An organic radical with 8 nuclei, in a field

An electron spin 1/2 has H = 100 Sᶻ + Σ A S·I (model values, MHz) with 1 × ¹³C (I = 1/2, A = 50), 6 × ¹H (I = 1/2, A = 30) and 1 × ¹H (I = 1/2, A = −8). Bound the lowest energy E at M = Sᶻ + Σ Iᶻ = −1/2 and 3/2.

Bounds are rounded outwards (lower ones down, upper ones up), and the pieces' minima and the coefficients in Hψ/ψ are rounded down. Gains and percentages come from the printed bounds.

A star of bonds has no sign problem, so by Perron–Frobenius each group's total spin K is maximal in the lowest state, K = (1/2, 3, 1/2). Give each a piece A S·K + βSᶻ − μm, with m = Sᶻ + Kᶻ. These sum to H − μM if Σβ = 100 + 2μ, and then E ≥ μM + the sum of their minima. Their lower Breit–Rabi levels are −A/4 − μm − ½√(A²(K+½)² + 2Aβm + β²), or AK/2 ± β/2 − μm in the stretched states m = ±(K+½). With μ = 0, β = (71, 29, 0) gives E ≥ −55.920 − 71.172 − 2.000 = −129.092 at every M.

Barta's bound is E ≥ min Hψ/ψ for any ψ > 0, with the off-diagonal elements made negative. View a group as 2K qubits with n up, and take ψ = Π zⁿ. To the diagonal energy, flip-flops add −Σ|A|z(2K − n)/2 with the electron up, and −Σ|A|n/(2z) with it down.

M = −1/2. The basis state Sᶻ = −1/2, Kᶻ = (1/2, 0, −1/2) gives E ≤ −(100 + 50×1/2 + 8×1/2)/2 = −64.5. With μ = −8 the minima are:
  A = 50, β = 28.7, at m = 0: −12.5 − ½√(50² + 28.7²) ≥ −41.326
  A = 30, β = 66, at m = −1/2: −7.5 − 4 − ½√(105² − 1980 + 66²) ≥ −69.382
  A = −8, β = −10.7, at m = 0: 2 − ½√(8² + 10.7²) ≥ −4.681
So E ≥ −41.326 − 69.382 − 4.681 + 4 = −111.389. With z = (1.69, 1.47, 1), Hψ/ψ is at least:
  electron up, Σn = 3: −184.05 + 67.25n₁ + 37.05n₂, least at (0, 2, 1): −109.95
  electron down, Σn = 4: 5.5 − 39.793n₁ − 25.205n₂, least at (1, 3, 0): −109.908
So E ≥ −109.95 by Barta. Diagonalizing 8 states certifies [−93.466, −93.465], with ⟨Kᶻ⟩ ≈ (0.22, 0.08, −0.49).

M = 3/2. The basis state Sᶻ = −1/2, Kᶻ = (1/2, 2, −1/2) gives E ≤ −(100 + 50×1/2 + 30×2 + 8×1/2)/2 = −94.5. With μ = −5 the minima are:
  A = 50, β = 52, at m = 0: −12.5 − ½√(50² + 52²) ≥ −48.570
  A = 30, β = 45, at m = 3/2: −7.5 + 7.5 − ½√(105² + 4050 + 45²) ≥ −65.384
  A = −8, β = −7, at m = −1 (stretched): −2 + 3.5 − 5 ≥ −3.500
So E ≥ −48.570 − 65.384 − 3.500 − 7.5 = −124.954. With z = (2.4, 3.8, 1), Hψ/ψ is at least:
  electron up, Σn = 5: −411.5 + 85n₁ + 72n₂, least at (0, 4, 1): −123.5
  electron down, Σn = 6: 5.5 − 35.417n₁ − 18.948n₂, least at (1, 5, 0): −124.657
So E ≥ −124.657 by Barta. Diagonalizing 8 states certifies [−111.2135, −111.2134], with ⟨Kᶻ⟩ ≈ (0.41, 2.00, −0.49).

Each bound's distance from the upper end of E's enclosure, relative to that end's gain below the basis state. The last two bounds optimize a log ψ that is quadratic in the n's:
M | gain | pieces | Barta | quadratic, lower | quadratic, upper
−1/2 | 28.965 | 62% | 57% | −93.503 (0.13%) | −93.465 (<0.01%)
3/2 | 16.7134 | 82% | 80% | −111.286 (0.43%) | −111.2108 (0.016%)